Stretching zero-point energy of 1,1,1-trifluoropropane

Consider the 5 bonds to hydrogen of 1,1,1-trifluoropropane (SMILES CCC(F)(F)F), leaving out all other motion: 1 and 2 are C–H (1.101 Å, a = 1.94 Å⁻¹); 3 and 4 are C–H (1.100 Å, a = 1.92 Å⁻¹); 5 is C–H (1.100 Å, a = 1.93 Å⁻¹). With Δrᵢ a bond's extension and aᵢ its Morse parameter, let xᵢ = aᵢΔrᵢ ∈ ℝ, pᵢ = −i∂/∂xᵢ and yᵢ = 1 − exp(−xᵢ). Wilson's kinetic matrix and B3LYP/def2-SVP force constants, rounded and without couplings under 0.4%, give symmetric matrices g and f. In cm⁻¹, H = p·gp + y·fy, with

p·gp = 68.2(p₁² + p₂²) + 66.8(p₃² + p₄²) + 67.5p₅² − 3.1p₁p₂ − 3.2(p₃p₄ + p₃p₅ + p₄p₅),
y·fy = 35300(y₁² + y₂²) + 36400(y₃² + y₄²) + 36100y₅² + 360y₁y₂ + 300y₃y₄ + 320(y₃y₅ + y₄y₅).

Bound its lowest eigenvalue E. All claims are about this model, not about experiment.

Bounds, including any figure marked "at least", are rounded outwards (lower ones down, upper ones up); within lower bounds, ε and d·η/2 are rounded up, and the bonds' energies down, while the full N is shrunk slightly. The percentages below come from the printed numbers.

Uncoupled, each bond would be a Morse oscillator with energy √(gᵢᵢfᵢᵢ) − gᵢᵢ/4, in all 2·1534.5492 + 2·1542.6332 + 1544.1343 = 7698.4991. Since |2gᵢⱼpᵢpⱼ| ≤ ε(gᵢᵢpᵢ² + gⱼⱼpⱼ²) for ε = |gᵢⱼ|/√(gᵢᵢgⱼⱼ), and likewise for f, paying for the cross terms leaves the shares (0.977, 0.977, 0.952, 0.952, 0.952) of the gᵢᵢ and (0.994, 0.994, 0.99, 0.99, 0.99) of the fᵢᵢ. So E ≥ 2·1512.38 + 2·1497.92 + 1499.38 = 7519.98, and with one quantum in bond 3 the next level is at least 10420.44.

Completing a square with any vector field F(x) gives p·gp ≥ div F − F·g⁻¹F. Take F = N(y − η) for a matrix N with diagonal d, so that div F = Σdᵢ(1 − yᵢ), and put η = f⁻¹d/2. What remains is a quadratic form, and

E ≥ tr N − d·η/2 whenever f − Nᵀg⁻¹N ⪰ 0.

For N = diag(1537.7, 1537.7, 1528, 1528, 1530) that matrix has the pivots 612, 6.61, 1410, 1050, 13.2, and E ≥ 7661.4 − 81.20. The choice N = √(gf) makes the matrix vanish. Its trace is half the sum of the harmonic frequencies 3057.5, 3075.5, 3130.3, 3149.3, 3150.7, which before their rounding is at least 7781.6347. It has d = (1551.45, 1551.45, 1559.02, 1559.02, 1560.70) and η = (0.0219, 0.0219, 0.0212, 0.0212, 0.0214), whose unrounded values give d·η/2 ≤ 83.7452. A rounded version that passes the test exactly is N = [1551.44, −13.68, 0, 0, 0; −13.68, 1551.44, 0, 0, 0; 0, 0, 1559.01, −15.62, −15.25; 0, 0, −15.62, 1559.01, −15.25; 0, 0, −15.36, −15.36, 1560.69], which gives 7697.845.

From above, take the product of exp(−bᵢ(1 − mᵢ)xᵢ + bᵢyᵢ), with b = (22.75, 22.75, 23.34, 23.34, 23.13) and means ⟨y⟩ = m = (0.0219, 0.0219, 0.0212, 0.0212, 0.0214). Its energy is 3807.56 (kinetic) + 3807.83 (variances) + 83.71 (m·fm). Ritz's method multiplies it by polynomials in y. Each distance below is to the best opposite bound, 7697.898572 or 7697.898574, relative to the anharmonic correction 83.7452.

method | bound | distance | time
N diagonal | ≥ 7580.20 | 141% | 30 ms
N on bonds that meet (13 entries) | ≥ 7697.8895 | 0.011% | 20 ms
N full (25 entries) | ≥ 7697.8895 | 0.011% | 5 ms
degree 0 (1 function) | ≤ 7699.2 | 1.6% | 30 ms
degree 2 (21 functions) | ≤ 7697.917 | 0.022% | 30 ms
degree 4 (126 functions) | ≤ 7697.898601 | 3.5×10⁻⁵% | 40 ms
degree 6 (462 functions) | ≤ 7697.898574 | 2.4×10⁻⁶% | 50 ms

Temple's inequality, with the variance 0.001665 at degree 6 and the next level's bound 10420.44, gives E ≥ 7697.898572. That beats the full N. So 7697.898572 ≤ E ≤ 7697.898574 for 1,1,1-trifluoropropane, and the uncoupled value is too high by at least 0.60.

Forcing some entries of N to zero, and maximizing its trace again, shows what the 5 kinds of pair with the largest |NᵢⱼNⱼᵢ| are worth; the loss is the fall in the lower bound. Couplings are relative to the geometric mean of the diagonal, and the correlation of the y's is the Ritz state's.

pairs | bonds | in g | in f | correlation | loss
(3,4) | C–H, C–H | −0.024 | 0.004 | −0.014 | 30
(3,5) (4,5) | C–H, C–H | −0.024 | 0.004 | −0.014 | 42
(1,2) | C–H, C–H | −0.023 | 0.005 | −0.014 | 27
(1,3) (2,4) | C–H, C–H | 0 | 0 | 0.000 | <0.3
(1,4) (2,3) | C–H, C–H | 0 | 0 | 0.000 | <0.3

For other masses, recalculate the full N, and the Ritz value at degree 6 with b and m adapted to the new g. A deuteron on bond 1 makes g₁₁ = 36.75 and 7292.9612 ≤ E ≤ 7292.9708. A deuteron on bond 3 makes g₃₃ = 35.99 and 7290.471 ≤ E ≤ 7290.483. A deuteron on bond 5 makes g₅₅ = 36.37 and 7290.148 ≤ E ≤ 7290.159. In this model deuterium therefore prefers bond 5 (C–H), by at least 0.31 cm⁻¹.

Gaps and ratios use the printed bounds unless stated. Intermediate decimals and uncertified values are each rounded from full precision. The final lower bound is from Temple's inequality. The rounded N that is printed proves less.